Density-matrix conditions for an open chain of 7 sites in the Hubbard model

The seven sites have one orbital each, and the six bonds are 1–2–…–7. The Hamiltonian is H = −t Σ hᵢⱼ + Σ εᵢnᵢ + U Σ nᵢ↑nᵢ↓, where hᵢⱼ = Σσ (c†ᵢσ cⱼσ + h.c.) hops along a bond. Here t = 1 and U = 4, so energies are in units of t. The site energy εᵢ is −3 on sites 2 and 6, and 0 elsewhere.

We bound E₀, the lowest energy of this finite lattice model with four electrons and any spin, by minimizing ⟨H⟩ under conditions that every two-electron density matrix obeys. The dual solutions are verified in interval arithmetic.

Bounds are rounded outwards (lower ones down, upper ones up). Gaps, gains and their percentages come from the printed numbers.

The one-electron levels are −3.605, −3.562, −1.233, 0, 0.291, 0.562 and 1.548, so four free electrons close a shell below a gap of 2.329. The best determinant found, which breaks spin symmetry with |n↑ − n↓| up to 0.42, gives E₀ ≤ −9.8588 and a Lanczos vector of spin 0 over 441 determinants gives E₀ ≤ −10.5141, a correlation energy of 0.6553.

Averaged over spin rotations and the symmetry (1↔7, 2↔6, 3↔5), the one- and two-electron density matrices have 353 distinct entries, which fix ⟨H⟩ and are tied by ⟨Σnᵢ⟩ = 4 and ⟨c†c(Σnᵢ − 4)⟩ = 0. Condition D asks for ⟨A†A⟩ ≥ 0 for every combination A of products cc, which gives blocks of 28 singlet and 21 triplet pairs. Alone, it lets all 6 electron pairs take the ground state of two electrons with the one-body terms divided by 3. That energy is at least −2.3892 for a singlet and −2.3890 for a triplet, so E₀ ≥ 6×(−2.3892) = −14.3352. This puts 2.10 electrons in one orbital.

Q does the same for c†c†, and G for c†c less a constant, with 49 charge and 49 spin operators. T1 and T2 ask for ⟨A†A + AA†⟩ ≥ 0 with A made of ccc or of c†cc, in which three-electron terms cancel; T2 has 343 spin-½ and 147 spin-3/2 operators. Symmetry splits the blocks further.

conditions | largest block | seconds | E₀ ≥ | gap/correlation energy
DQ | 16 | 0.2 | −10.936 | 64%
DG | 25 | 0.3 | −10.5466 | 5.0%
DQG | 25 | 0.3 | −10.5313 | 2.6%
DQG + T1 | 56 | 0.7 | −10.5212 | 1.1%
DQG + T2 terms within a bond | 25 | 0.3 | −10.5313 | 2.6%
DQG + T2 terms on any two sites | 67 | 0.6 | −10.5266 | 1.9%
DQG + T1 + T2 | 172 | 6.5 | −10.5149 | 0.12%

The optima found violate the missing conditions by these lowest eigenvalues, for A with a unit vector of coefficients over distinct products of spin orbitals.

optimum | Q (singlet, triplet) | G (charge, spin) | T1 (spin ½, 3/2) | T2 (spin ½, 3/2)
D | −1.0, −1.0 | −2.0, −2.1 | −1.0, −1.0 | −2.1, −2.1
DQ | imposed | −0.10, −0.11 | −0.062, −0.055 | −0.17, −0.13
DG | −0.046, −0.00046 | imposed | −0.048, −0.012 | −0.063, −0.034
DQG | imposed | imposed | −0.0057, −0.0019 | −0.012, −0.0091
DQG + T1 | imposed | imposed | imposed | −0.0039, −0.0035

A most violated T2 operator at the DQG optimum has 4%, 50% and 46% of its weight on one, two and three sites. Of the 0.0164 that T1 and T2 gain together, T1 alone brings 62% and T2 within bonds 0%. Taking one block out of DQG lowers its unrounded bound by 0.511 for D's singlets, 0.050 for G's spin block, 0.015 for Q's singlets, 0.007 for G's charge block and 0.004 for D's triplets, and by under 0.001 for Q's triplets. Some of the uncertified optimal moments compare with the symmetry-averaged trial state's as follows.

moment | DQ | DQG | all five | trial state
⟨n₁⟩ | 0.288 | 0.272 | 0.272 | 0.272
⟨n₂⟩ | 1.083 | 1.121 | 1.128 | 1.128
⟨n₃⟩ | 0.481 | 0.456 | 0.455 | 0.455
⟨n₄⟩ | 0.297 | 0.301 | 0.290 | 0.289
⟨n₁↑n₁↓⟩ | 0.001 | 0.004 | 0.005 | 0.005
⟨n₂↑n₂↓⟩ | 0.153 | 0.209 | 0.215 | 0.215
⟨n₃↑n₃↓⟩ | 0.004 | 0.012 | 0.013 | 0.013
⟨n₄↑n₄↓⟩ | 0.001 | 0.004 | 0.004 | 0.004
⟨h₁₂⟩ | 1.019 | 1.012 | 1.020 | 1.020
⟨h₂₃⟩ | 1.252 | 1.215 | 1.227 | 1.228
⟨h₃₄⟩ | 0.585 | 0.581 | 0.565 | 0.564
⟨S₁·S₂⟩ | −0.212 | −0.149 | −0.151 | −0.151
⟨S₂·S₃⟩ | −0.378 | −0.265 | −0.268 | −0.268
⟨S₃·S₄⟩ | −0.020 | −0.020 | −0.016 | −0.016
natural occupation 1 | 1.889 | 1.887 | 1.881 | 1.882
natural occupation 2 | 1.888 | 1.858 | 1.878 | 1.877
natural occupation 3 | 0.111 | 0.150 | 0.144 | 0.144
natural occupation 4 | 0.085 | 0.073 | 0.073 | 0.073

As the electron number N varies, the first three rungs give these lower bounds. A dash marks a correlation energy that is too small to divide by.

N | best determinant | trial spin | E₀ ≤ | DQ | DG | DQG | last gap/correlation energy
2 | −7.167 | 0 | −7.168 | −7.169 | −7.169 | −7.169 | –
3 | −8.775 | 1/2 | −9.014 | −9.199 | −9.092 | −9.041 | 11%
4 | −9.8588 | 0 | −10.5141 | −10.936 | −10.5466 | −10.5313 | 2.6%
5 | −10.377 | 1/2 | −11.075 | −11.773 | −11.228 | −11.183 | 15%
6 | −10.243 | 0 | −11.177 | −12.217 | −11.380 | −11.330 | 16%